A two-dimensional exciton near a dielectric interface in a magnetic field

At the distance d = 0.25 begins a medium with 1/3 times the permittivity, so v = 1/r + 0.5/√(r² + 0.25). In excitonic units the relative motion in the continuum plane has H = −½∇² + V, with V = −v + 0.005r² for equal masses and zero pseudomomentum in a field B = 0.2. Enclose E, the third level with angular momentum m = 0.

Bounds are rounded outwards (lower ones down, upper ones up), and coefficients so as to lower each tangent and raise the parabola. Gaps and percentages come from the printed numbers.

Near 0, v ≈ 1/r + 1, and far out v ≈ 1.5/r − 0.0625/r³. Since V ≥ −1.5/r, the Coulomb level with two nodes, n = 5/2, gives E ≥ −1.5²/(2·2.5²) = −9/50. V is convex in 1/r, so it lies above its tangent at r = 3.3, 0.1599 − 1.843/r. Hence E ≥ 0.1599 − 1.843²/(2·2.5²) ≥ −0.1119. V is concave in r², so it lies below the parabola −0.3509 + 0.007853r² that touches at r = 6.4. Its frequency is ω = √0.015706, so E ≤ −0.3509 + 5ω ≤ 0.2758.

Some values, each from the unrounded v:
r | r·v | V | tangent | parabola
0.1 | 1.10 | −11.0 | −18.3 | −0.351
0.5 | 1.35 | −2.71 | −3.53 | −0.349
1 | 1.45 | −1.44 | −1.68 | −0.343
2 | 1.49 | −0.723 | −0.762 | −0.319
4 | 1.50 | −0.294 | −0.301 | −0.225
5 | 1.50 | −0.175 | −0.209 | −0.155
7 | 1.50 | 0.0309 | −0.103 | 0.0339
10 | 1.50 | 0.350 | −0.0244 | 0.434
20 | 1.50 | 1.93 | 0.0678 | 2.79

Temple's E ≥ ⟨H⟩ − variance/(ρ − ⟨H⟩) needs a floor ρ under all but three levels of m = 0. The tangent at r = 4.7, with n = 7/2, gives 0.3301 − 2.53²/(2·3.5²) ≥ 0.0688. Counting nodes in a staircase below V gives ρ = 0.266.

Lehmann's and Ritz's bounds from (1 + (α − 2)r)exp(−αr), with a geometric sequence of α chosen afresh in each row. The moments (uncertified) are Ritz's, and the variance is that of the mixture with the highest Temple bound. Gaps are relative to the last ⟨v⟩.
functions | first α | ratio | ⟨r⟩ | ⟨v⟩ | variance | lower | upper | gap/⟨v⟩ | seconds, given the α
3 | 0.75 | 1.2 | 5.22 | 0.480 | 0.0043 | 0.004 | 0.022 | 0.036 | 0.05
4 | 0.6 | 1.2 | 4.82 | 0.533 | 0.0024 | 0.0073 | 0.0148 | 0.015 | 0.05
5 | 0.6 | 1.2 | 4.92 | 0.498 | 0.0015 | 0.0102 | 0.0137 | 0.0070 | 0.06
7 | 0.7 | 1.2 | 4.85 | 0.498 | 6.6e-4 | 0.01168 | 0.01224 | 0.0011 | 0.08
10 | 0.4 | 1.2 | 4.84 | 0.497 | 1.1e-5 | 0.011976 | 0.012018 | 8.5e-5 | 0.1
14 | 0.7 | 1.2 | 4.84 | 0.497 | 1.5e-6 | 0.0120081 | 0.0120132 | 1.0e-5 | 0.1
19 | 0.3 | 1.2 | 4.84 | 0.497 | 5.2e-8 | 0.01201251 | 0.01201271 | 4.0e-7 | 0.2

So 0.01201251 ≤ E ≤ 0.01201271. Half of the variance comes from r < 9.0 with three functions, and from r < 11 with 19. Relative to ⟨v⟩, the earlier lower bounds fall short of the best upper one by 39% (Coulomb) and 25% (tangent).

Varying B:
B | tangent | parabola | lower | upper
0.07 | −0.1691 | 0.0361 | −0.13241 | −0.13240
0.14 | −0.1427 | 0.16 | −0.06337 | −0.06336
0.2 | −0.1119 | 0.2758 | 0.01201 | 0.01202
0.28 | −0.0632 | 0.4372 | 0.12654 | 0.12655
0.56 | 0.145 | 1.0343 | 0.59478 | 0.59488